Conserved strings in six Pauli strings on five qubits

Each site has a spin ½ with Pauli matrices X, Y, Z, and a string is a product of these. Find the lowest eigenvalue E₀, and the next, of
  (a) H = X₁ + 2X₃ − Z₁X₄ + 3X₁Y₄ + 3Z₂X₄ − Y₂X₅
  (b) H = X₁ − 2X₃ + Z₁X₄ + 3X₁Y₄ + 2Z₂X₄ − Y₂X₅
  (c) H = −X₁ − 2X₃ + Z₁X₄ + X₁Y₄ − Z₂X₄ + 2Y₂X₅
  (d) H = −X₁ + 4X₃ + 2Z₁X₄ − 3X₁Y₄ − Z₂X₄ + 3Y₂X₅

Lower bounds are rounded down. Percentages come from the rounded numbers as printed.

(a) A sum Σ aP of mutually anticommuting strings squares to Σ a², so it is at least −√(Σ a²). Splitting the terms into such groups,
  X₁ − Z₁X₄ ≥ −√(1 + 1) = −√2
  3Z₂X₄ + 3X₁Y₄ ≥ −√(9 + 9) = −3√2
  2X₃ − Y₂X₅ ≥ −3 (term by term)
and E₀ ≥ −3 − 4√2 ≥ −8.6569.

The independent strings q₁ = X₃ and q₂ = X₁Y₂Y₄X₅ commute with each other and with every term, so each can be set to ±1. Since Y₂X₅ = q₂·X₁Y₄, X₃ = q₁,
  H = 2q₁ + X₁ − Z₁X₄ + (3 − q₂)X₁Y₄ + 3Z₂X₄.
Here X₁ and Z₁X₄ anticommute, and X₁Y₄ and Z₂X₄ anticommute, while the two groups commute. In a sector both groups and their product are traceless, so each gives a square root with either sign.

Each row is a sector. Its lowest level is the constant, if any, minus the length of each vector of coefficients.
q₁ q₂ | constant | coefficients of X₁, Z₁X₄ | coefficients of X₁Y₄, Z₂X₄ | lowest level
+ + | 2 | (1, −1) | (2, 3) | 2 − √2 − √13 ≈ −3.020
+ − | 2 | (1, −1) | (4, 3) | −3 − √2 ≈ −4.414
− + | −2 | (1, −1) | (2, 3) | −2 − √2 − √13 ≈ −7.020
− − | −2 | (1, −1) | (4, 3) | −7 − √2 ≈ −8.414

Each choice of the q's and of the roots' signs holds two states. So E₀ = −7 − √2 ≈ −8.4142, with two states. The next level is −2 − √2 − √13, and the gap is 5 − √13 ≈ 1.3944. The first bound was 2.9% too low.

(b) Grouping the terms,
  X₁ + Z₁X₄ ≥ −√(1 + 1) = −√2
  2Z₂X₄ + 3X₁Y₄ ≥ −√(4 + 9) = −√13
  −2X₃ − Y₂X₅ ≥ −3 (term by term)
and E₀ ≥ −3 − √2 − √13 ≥ −8.0198.

As before,
  H = −2q₁ + X₁ + Z₁X₄ + (3 − q₂)X₁Y₄ + 2Z₂X₄.

q₁ q₂ | constant | coefficients of X₁, Z₁X₄ | coefficients of X₁Y₄, Z₂X₄ | lowest level
+ + | −2 | (1, 1) | (2, 2) | −2 − 3√2 ≈ −6.243
+ − | −2 | (1, 1) | (4, 2) | −2 − √2 − 2√5 ≈ −7.886
− + | 2 | (1, 1) | (2, 2) | 2 − 3√2 ≈ −2.243
− − | 2 | (1, 1) | (4, 2) | 2 − √2 − 2√5 ≈ −3.886

Each choice of the q's and of the roots' signs holds two states. So E₀ = −2 − √2 − 2√5 ≈ −7.8863, with two states. The next level is −2 − 3√2, and the gap is −2√2 + 2√5 ≈ 1.6437. The first bound was 1.7% too low.

(c) Grouping the terms,
  −X₁ + Z₁X₄ ≥ −√(1 + 1) = −√2
  −Z₂X₄ + 2Y₂X₅ ≥ −√(1 + 4) = −√5
  −2X₃ + X₁Y₄ ≥ −3 (term by term)
and E₀ ≥ −3 − √2 − √5 ≥ −6.6503.

As before,
  H = −2q₁ − X₁ + Z₁X₄ + (1 + 2q₂)X₁Y₄ − Z₂X₄.

q₁ q₂ | constant | coefficients of X₁, Z₁X₄ | coefficients of X₁Y₄, Z₂X₄ | lowest level
+ + | −2 | (−1, 1) | (3, −1) | −2 − √2 − √10 ≈ −6.576
+ − | −2 | (−1, 1) | (−1, −1) | −2 − 2√2 ≈ −4.828
− + | 2 | (−1, 1) | (3, −1) | 2 − √2 − √10 ≈ −2.576
− − | 2 | (−1, 1) | (−1, −1) | 2 − 2√2 ≈ −0.828

Each choice of the q's and of the roots' signs holds two states. So E₀ = −2 − √2 − √10 ≈ −6.5765, with two states. The next level is −2 − 2√2, and the gap is −√2 + √10 ≈ 1.7481. The first bound was 1.1% too low.

(d) Grouping the terms,
  −X₁ + 2Z₁X₄ ≥ −√(1 + 4) = −√5
  −Z₂X₄ − 3X₁Y₄ ≥ −√(1 + 9) = −√10
  4X₃ + 3Y₂X₅ ≥ −7 (term by term)
and E₀ ≥ −7 − √5 − √10 ≥ −12.3984.

As before,
  H = 4q₁ − X₁ + 2Z₁X₄ + (−3 + 3q₂)X₁Y₄ − Z₂X₄.

q₁ q₂ | constant | coefficients of X₁, Z₁X₄ | coefficients of X₁Y₄, Z₂X₄ | lowest level
+ + | 4 | (−1, 2) | (0, −1) | 3 − √5 ≈ 0.764
+ − | 4 | (−1, 2) | (−6, −1) | 4 − √5 − √37 ≈ −4.319
− + | −4 | (−1, 2) | (0, −1) | −5 − √5 ≈ −7.236
− − | −4 | (−1, 2) | (−6, −1) | −4 − √5 − √37 ≈ −12.319

Each choice of the q's and of the roots' signs holds two states. So E₀ = −4 − √5 − √37 ≈ −12.3188, with two states. The next level is −4 + √5 − √37, from a positive root in the row (− −), and the gap is 2√5 ≈ 4.4721. The first bound was 0.65% too low.